Free energy of a spin-2 Heisenberg cluster of five sites

Quantum spins a, b, c, d, e of size 2 have H = ΣJ S·S′ = 2 (a·c + a·d + a·e + b·c + b·d + b·e). With ħ and Boltzmann's constant 1, bound F = −T ln Z at T = 8.

Bounds are rounded outwards (lower ones down, upper ones up), and the gaps between them come from the printed numbers.

There are 5⁵ = 3125 states. With X = S(S + 1) = 6, the means mₙ of Hⁿ over them are m₁ = 0, m₂ = ΣJ²XX′/3 = (6×4×6²)/3 = 288 and, with no triangles, m₃ = −ΣJ³XX′/6 = −(6×8×6²)/6 = −288. Exact integer traces give the next ones as 1391616/5, −911232, 2099676672/5, −14041778688/5.

Adding angular momenta, 2 a·(c + d + e) ≥ −28 and 2 b·(c + d + e) ≥ −28, so H ≥ −56. Parallel spins give the ceiling 48.

Z/3125 is the mean over the spectrum of φ(x) = exp(−(1/8)x), whose derivatives alternate in sign. A Gauss, Radau or Lobatto rule replaces the spectrum by a few weighted nodes with the same first K moments. It fixes none, one or both of those two ends as nodes, and the others are the roots of an orthogonal polynomial. By Hermite's remainder it overestimates Z if it has a node at −56, and otherwise underestimates it.
K = 2: Radau gives (9/107) φ(−56) + (98/107) φ(36/7) ≈ 92.24 + 0.48, so F ≥ −100.615.
   Radau gives (8/9) φ(−6) + (1/9) φ(48) ≈ 1.8818 + 0.0003, so F ≤ −69.436.
K = 3: Lobatto gives 0.04318 φ(−56) + 0.8909 φ(−21/25) + (349/5291) φ(48) ≈ 47.35 + 0.99 + 0.0002, so F ≥ −95.404.
   Gauss, from the roots of x² + x − 288, gives 0.485275 φ((−1 − √1153)/2) + 0.5147 φ((−1 + √1153)/2) ≈ 4.3133 + 0.0656, so F ≤ −76.191.
K = 4: Radau, from the roots of 1745x² − 21964x − 380628, gives 0.019288 φ(−56) + 0.64894 φ(−9.7606) + 0.33177 φ(22.347) ≈ 21.15 + 2.20 + 0.02, so F ≥ −89.590.
   Radau, from the roots of 215x² + 3602x − 41598, gives 0.28214 φ(−24.614) + 0.6854 φ(7.861) + 0.03243 φ(48) ≈ 6.119 + 0.257 + 8×10⁻⁵, so F ≤ −79.197.
K = 5: Lobatto, from the roots of x² + 3.366x − 204.7, gives 0.011624 φ(−56) + 0.44169 φ(−16.09) + 0.52395 φ(12.72) + 0.022732 φ(48) ≈ 12.747 + 3.301 + 0.107 + 6×10⁻⁵, so F ≥ −86.636.
   Gauss, from the roots of x³ + 2.81901x² − 963.581x − 523.876, gives 0.137995 φ(−32.2204) + 0.7008 φ(−0.5430) + 0.1612 φ(29.94) ≈ 7.7447 + 0.7500 + 0.0038, so F ≤ −81.496.
K = 6: Radau, from the roots of x³ − 16.0369x² − 726.245x + 3589.07, gives 0.007253 φ(−56) + 0.260209 φ(−22.7734) + 0.6326 φ(4.608) + 0.09990 φ(34.20) ≈ 7.954 + 4.484 + 0.356 + 0.001, so F ≥ −84.770.
   Radau, from the roots of x³ + 25.289x² − 587.14x − 4871.3, gives 0.076891 φ(−37.485) + 0.58532 φ(−6.830) + 0.32215 φ(19.03) + 0.015639 φ(48) ≈ 8.333 + 1.375 + 0.030 + 4×10⁻⁵, so F ≤ −82.585.

Twenty traces took 6 s. Gaps are relative to −T ln 3125 − F, which is 19.2 at the last row's midpoint, and some odd K are skipped.
K | F ≥ | F ≤ | gap
6 | −84.770 | −82.585 | 11%
7 | −83.971 | −83.137 | 4.3%
8 | −83.686 | −83.397 | 1.5%
9 | −83.575 | −83.484 | 0.47%
10 | −83.547 | −83.521 | 0.14%
12 | −83.5350 | −83.5334 | 0.0083%
14 | −83.534272 | −83.534207 | 0.00034%
15 | −83.534246 | −83.534232 | 7.3×10⁻⁵%
For the lower bound at K = 6, the bond-by-bond floor −72 gives −87.405.

The susceptibility has χT = tr M²e^(−H/T)/Z, with M = ΣSᶻ. The same rules bound that trace, on the spectrum weighted by M², and it is divided by the opposite bound on Z. The mean of M² over all states is ΣX/3 = 10, that of M²H is (2/9)ΣJXX′ = 96, and higher powers of H give 3936, 443712/5, 21246336/5, 625269504/5. With K = 12:
T | F ≥ | F ≤ | χT ≥ | χT ≤
32 | −262.093 | −262.092 | 7.466 | 7.467
16 | −138.166 | −138.165 | 5.678 | 5.679
8 | −83.535 | −83.533 | 3.643 | 3.646
4 | −64.88 | −64.70 | 2.35 | 2.67
2 | −59.73 | −58.50 | 0.86 | 4.53